Ground-state positivity for five Pauli strings on five qubits

Each site has a spin ½ with Pauli matrices X, Y, Z, and a string is a product of these. Without a trial state, bound ⟨O⟩ from below in every ground state, for
  (a) H = −3X₄ − 2Y₂X₃ − 3Y₃Z₅ − Z₁Z₂X₃ + Z₁Y₂X₄
    O = Y₂X₃
  (b) H = X₄ + Y₂X₃ + Y₃Z₅ + Z₁Z₂X₃ + Z₁Y₂X₄
    O = −Y₂X₃
  (c) H = 3X₄ − 3Y₂X₃ − 2Y₃Z₅ − 3Z₁Z₂X₃ + Z₁Y₂X₄
    O = Y₃Z₅

Lower bounds are rounded down. Percentages come from the rounded numbers as printed.

(a) No operator A can lower a ground state's energy E₀, so ⟨A†[H, A]⟩ = ⟨A†(H − E₀)A⟩ ≥ 0. Write Re for the Hermitian part. A commutator with H has mean 0 in any eigenstate. Take
  A₁ = 6Z₃ − 12iY₂Y₃ + iZ₁Z₂Y₃
    [H, A₁] = 24iY₂Y₃ − 46Z₃ − 36iX₃Z₅ + 12iZ₁Z₂Y₃ − 2X₂Y₃X₄
    Re(A₁†[H, A₁]) = −552 + 696Y₂X₃ + 216Y₃Z₅ + 26Z₁Z₂X₃ − 2Z₁Y₂X₄ − 24Z₂X₄
  i[H, Y₂Z₃Z₅]/2 = −2Y₃Z₅ + 3Y₂X₃, whose mean is 0
  i[H, Z₁X₂]/2 = −2Z₁Z₂X₃ + Y₂X₃ + Z₂X₄, whose mean is 0
Let W = Re(A₁†[H, A₁]) + 84(i[H, Y₂Z₃Z₅]/2) + 13(i[H, Z₁X₂]/2), and compare it with O term by term:
operator | coefficient in W | in 961·O
Y₂X₃ | 696 + 84·3 + 13 = 961 | 961
Y₃Z₅ | 216 + 84·(−2) = 48 | 0
Z₁Z₂X₃ | 26 + 13·(−2) = 0 | 0
Z₁Y₂X₄ | −2 | 0
Z₂X₄ | −24 + 13 = −11 | 0
1 | −552 | 0
So 961·O = W + 552 − 48Y₃Z₅ + 2Z₁Y₂X₄ + 11Z₂X₄. As ⟨W⟩ ≥ 0 and no string's mean exceeds 1 in size, ⟨O⟩ ≥ (552 − 48 − 2 − 11)/961 = 491/961 ≥ 0.5109.

Numerically (uncertified) the least mean is 0.542, of which the bound proves 94%.

(b) Take
  A₁ = 2Z₂X₃ − 2iX₂Y₃Z₅ − 3Z₁Z₂X₄
    [H, A₁] = −2iX₂ − 4iZ₂Z₃Z₅ − 2iZ₁X₂X₃X₄ − 4Z₁Z₂Y₃X₄Z₅
    Re(A₁†[H, A₁]) = 6Y₂X₃ + 8Y₃Z₅ − 10Z₁Y₂X₄
  A₂ = Z₃ + 9iY₂Y₃ − 5Z₁Y₂Z₃X₄
    [H, A₂] = −2iY₂Y₃ − 18Z₃ + 10iZ₁Y₃X₄ + 2iX₃Z₅ − 10iZ₁Y₂X₃X₄Z₅ − 2iZ₁Z₂Y₃
    Re(A₂†[H, A₂]) = −36 − 214Y₂X₃ + 20Z₁X₃X₄ − 52Y₃Z₅ + 20Z₁Y₂Y₃X₄Z₅ − 2Z₁Z₂X₃ + 180Z₁Y₂X₄
  A₃ = 7Z₁Z₂X₃ − 3iZ₁X₂ + 3iZ₁Z₂Z₃Z₅ − 2iX₂X₃X₄
    [H, A₃] = 14iZ₁X₂ − 16Z₁Z₂X₃ − 10Z₂X₄ − 14iZ₁Z₂Z₃Z₅ − 10X₂Z₃X₄Z₅ + 6Y₂X₃ + 6Y₃Z₅ + 4Z₁Y₂X₄ + 14iX₂X₃X₄
    Re(A₃†[H, A₃]) = −224 − 166Y₂X₃ − 140Z₁X₃X₄ − 166Y₃Z₅ − 140Z₁Y₂Y₃X₄Z₅ − 44Z₁Z₂X₃ − 190Z₁Y₂X₄ − 24Z₂X₄ − 24X₂Z₃X₄Z₅
  i[H, Y₂Z₃Z₅]/2 = Y₃Z₅ − Y₂X₃, whose mean is 0
  i[H, Z₁X₂]/2 = Z₁Z₂X₃ − Y₂X₃ + Z₂X₄, whose mean is 0
Let W = 107Re(A₁†[H, A₁]) + 7Re(A₂†[H, A₂]) + Re(A₃†[H, A₃]) − 326(i[H, Y₂Z₃Z₅]/2) + 24(i[H, Z₁X₂]/2):
operator | in W | in 720·O
Y₂X₃ | 107·6 + 7·(−214) − 166 − 326·(−1) + 24·(−1) = −720 | −720
Y₃Z₅ | 107·8 + 7·(−52) − 166 − 326 = 0 | 0
Z₁Y₂X₄ | 107·(−10) + 7·180 − 190 = 0 | 0
Z₁X₃X₄ | 7·20 − 140 = 0 | 0
Z₁Y₂Y₃X₄Z₅ | 7·20 − 140 = 0 | 0
Z₁Z₂X₃ | 7·(−2) − 44 + 24 = −34 | 0
Z₂X₄ | −24 + 24 = 0 | 0
X₂Z₃X₄Z₅ | −24 | 0
1 | 7·(−36) − 224 = −476 | 0
So 720·O = W + 476 + 34Z₁Z₂X₃ + 24X₂Z₃X₄Z₅. Thus ⟨O⟩ ≥ (476 − 34 − 24)/720 = 209/360 ≥ 0.5805.

Numerically the least mean is 0.653, of which the bound proves 89%.

(c) Take
  A₁ = 3Z₃ + 8iX₃Z₅ + iZ₁Z₂Y₃
    [H, A₁] = 18iY₂Y₃ − 12iX₃Z₅ − 26Z₃ + 18iZ₁Z₂Y₃ − 2X₂Y₃X₄
    Re(A₁†[H, A₁]) = −156 + 54Y₂X₃ + 244Y₃Z₅ + 28Z₁Z₂X₃ − 2Z₁Y₂X₄ − 16X₂Z₃X₄Z₅
  i[H, Y₂Z₃Z₅]/2 = −3Y₃Z₅ + 2Y₂X₃, whose mean is 0
  i[H, Z₁Z₂Z₃Z₅]/2 = 2Z₁Z₂X₃ − 3Y₃Z₅ − X₂Z₃X₄Z₅, whose mean is 0
Let W = Re(A₁†[H, A₁]) − 25(i[H, Y₂Z₃Z₅]/2) − 14(i[H, Z₁Z₂Z₃Z₅]/2):
operator | in W | in 361·O
Y₃Z₅ | 244 − 25·(−3) − 14·(−3) = 361 | 361
Y₂X₃ | 54 − 25·2 = 4 | 0
Z₁Z₂X₃ | 28 − 14·2 = 0 | 0
Z₁Y₂X₄ | −2 | 0
X₂Z₃X₄Z₅ | −16 − 14·(−1) = −2 | 0
1 | −156 | 0
So 361·O = W + 156 − 4Y₂X₃ + 2Z₁Y₂X₄ + 2X₂Z₃X₄Z₅. Thus ⟨O⟩ ≥ (156 − 4 − 2 − 2)/361 = 148/361 ≥ 0.4099.

Numerically the least mean is 0.465, of which the bound proves 88%.